Ground state of a quantum graph with two independent loops and ten Dirichlet ends

The wires are AB, AC, AD, BE, CL, DG, EF, FH, FI, GK, HJ, IK, JL, BO, CO, DO, EO, GO, HO, IO, JO, KO, LO of length 1. On each, the Hamiltonian is −d²/dx². At an end marked O, ψ = 0. At the vertices A to L, ψ is continuous and its outgoing slopes add up to zero. Bound the lowest level λ₁.

Bounds are rounded outwards (lower ones down, upper ones up), and the tabulated energies are rounded up. Gaps come from the printed bounds.

The total length is 23, and every point has two routes to O that share no wire, so rearrangement onto an interval gives λ₁ ≥ π²/529 ≥ 0.0186.

The torsion function w solves −w″ = 1. Its vertex values, named after the vertices, obey Σ(own − neighbour's)/ℓ = Σℓ/2, summed over a vertex's wires, of lengths ℓ:

6A − 2B − 2C − 2D = 3
−2A + 6B − 2E = 3
−2A + 6C − 2L = 3
−2A + 6D − 2G = 3
−2B + 6E − 2F = 3
−2E + 6F − 2H − 2I = 3
−2D + 6G − 2K = 3
−2F + 6H − 2J = 3
−2F + 6I − 2K = 3
−2H + 6J − 2L = 3
−2G − 2I + 6K = 3
−2C − 2J + 6L = 3

So (A, B, C, D, E, F, G, H, I, J, K, L) = (81, 66, 63, 63, 66, 81, 57, 63, 63, 57, 57, 57)/34.

wire | ℓ | w, with x from the first end | maximum | ∫w | ∫w²
AB | 1 | 81/34 + x/17 − x²/2 | 2.384 at x = 1/17 | 2.2451 | 5.0581
AC | 1 | 81/34 − x/34 − x²/2 | 81/34 at A | 2.2010 | 4.8691
AD | 1 | 81/34 − x/34 − x²/2 | 81/34 at A | 2.2010 | 4.8691
BE | 1 | 33/17 + x/2 − x²/2 | 2.066 at x = 1/2 | 2.0245 | 4.1000
CL | 1 | 63/34 + 11x/34 − x²/2 | 1.905 at x = 11/34 | 1.8480 | 3.4192
DG | 1 | 63/34 + 11x/34 − x²/2 | 1.905 at x = 11/34 | 1.8480 | 3.4192
EF | 1 | 33/17 + 16x/17 − x²/2 | 2.384 at x = 16/17 | 2.2451 | 5.0581
FH | 1 | 81/34 − x/34 − x²/2 | 81/34 at F | 2.2010 | 4.8691
FI | 1 | 81/34 − x/34 − x²/2 | 81/34 at F | 2.2010 | 4.8691
GK | 1 | 57/34 + x/2 − x²/2 | 1.801 at x = 1/2 | 1.7598 | 3.0983
HJ | 1 | 63/34 + 11x/34 − x²/2 | 1.905 at x = 11/34 | 1.8480 | 3.4192
IK | 1 | 63/34 + 11x/34 − x²/2 | 1.905 at x = 11/34 | 1.8480 | 3.4192
JL | 1 | 57/34 + x/2 − x²/2 | 1.801 at x = 1/2 | 1.7598 | 3.0983
BO | 1 | 33/17 − 49x/34 − x²/2 | 33/17 at B | 1.0539 | 1.4262
CO | 1 | 63/34 − 23x/17 − x²/2 | 63/34 at C | 1.0098 | 1.3072
DO | 1 | 63/34 − 23x/17 − x²/2 | 63/34 at D | 1.0098 | 1.3072
EO | 1 | 33/17 − 49x/34 − x²/2 | 33/17 at E | 1.0539 | 1.4262
GO | 1 | 57/34 − 20x/17 − x²/2 | 57/34 at G | 0.9216 | 1.0849
HO | 1 | 63/34 − 23x/17 − x²/2 | 63/34 at H | 1.0098 | 1.3072
IO | 1 | 63/34 − 23x/17 − x²/2 | 63/34 at I | 1.0098 | 1.3072
JO | 1 | 57/34 − 20x/17 − x²/2 | 57/34 at J | 0.9216 | 1.0849
KO | 1 | 57/34 − 20x/17 − x²/2 | 57/34 at K | 0.9216 | 1.0849
LO | 1 | 57/34 − 20x/17 − x²/2 | 57/34 at L | 0.9216 | 1.0849

For a positive function, the least value of −w″/w is a lower bound (Barta), so λ₁ ≥ 1/max w ≥ 0.4194. As a trial state, w gives λ₁ ≤ ∫w/∫w² ≈ 36.064/65.987, at most 0.5466.

Grounding one more vertex (ψ = 0 there) gives a lowest level of at most λ₂. The new torsion function peaks at 2.177 for A, 2.041 for B, 2.271 for C, 2.271 for D, 2.041 for E, 2.177 for F, 2.253 for G, 2.271 for H, 2.271 for I, 2.253 for J, 2.253 for K and 2.253 for L. With B grounded it has A = 353/234, C = 59/39, D = 59/39, E = 275/234, F = 79/39, G = 179/117, H = 199/117, I = 199/117, J = 41/26, K = 41/26, L = 179/117 and peaks on FH and on FI, so Barta gives λ₂ ≥ 0.489.

The energy of w is 36.064/65.987 ≈ 0.54653, and its variance is 23/65.987 − 0.54653² ≈ 0.04986. Temple's inequality needs λ₂ above that energy, so 0.489 is of no use with w. Each further step solves −v″ = w and replaces w by v. The table gives its energy and variance, and Temple's bound both with λ₂ ≥ 0.489 and with λ₂ ≥ 0.879, which an exact count of levels proves.

step | upper | variance | lower, with 0.489 | with 0.879 | smaller gap/upper | time so far
1 | 0.54654 | 0.04986 | no bound | 0.3965 | 27% | <1 ms
2 | 0.5390 | 0.00073 | no bound | 0.5368 | 0.41% | 4 ms
3 | 0.538302 | 0.000105 | no bound | 0.53799 | 0.058% | 6 ms
4 | 0.538182 | 1.95×10⁻⁵ | no bound | 0.538124 | 0.011% | 9 ms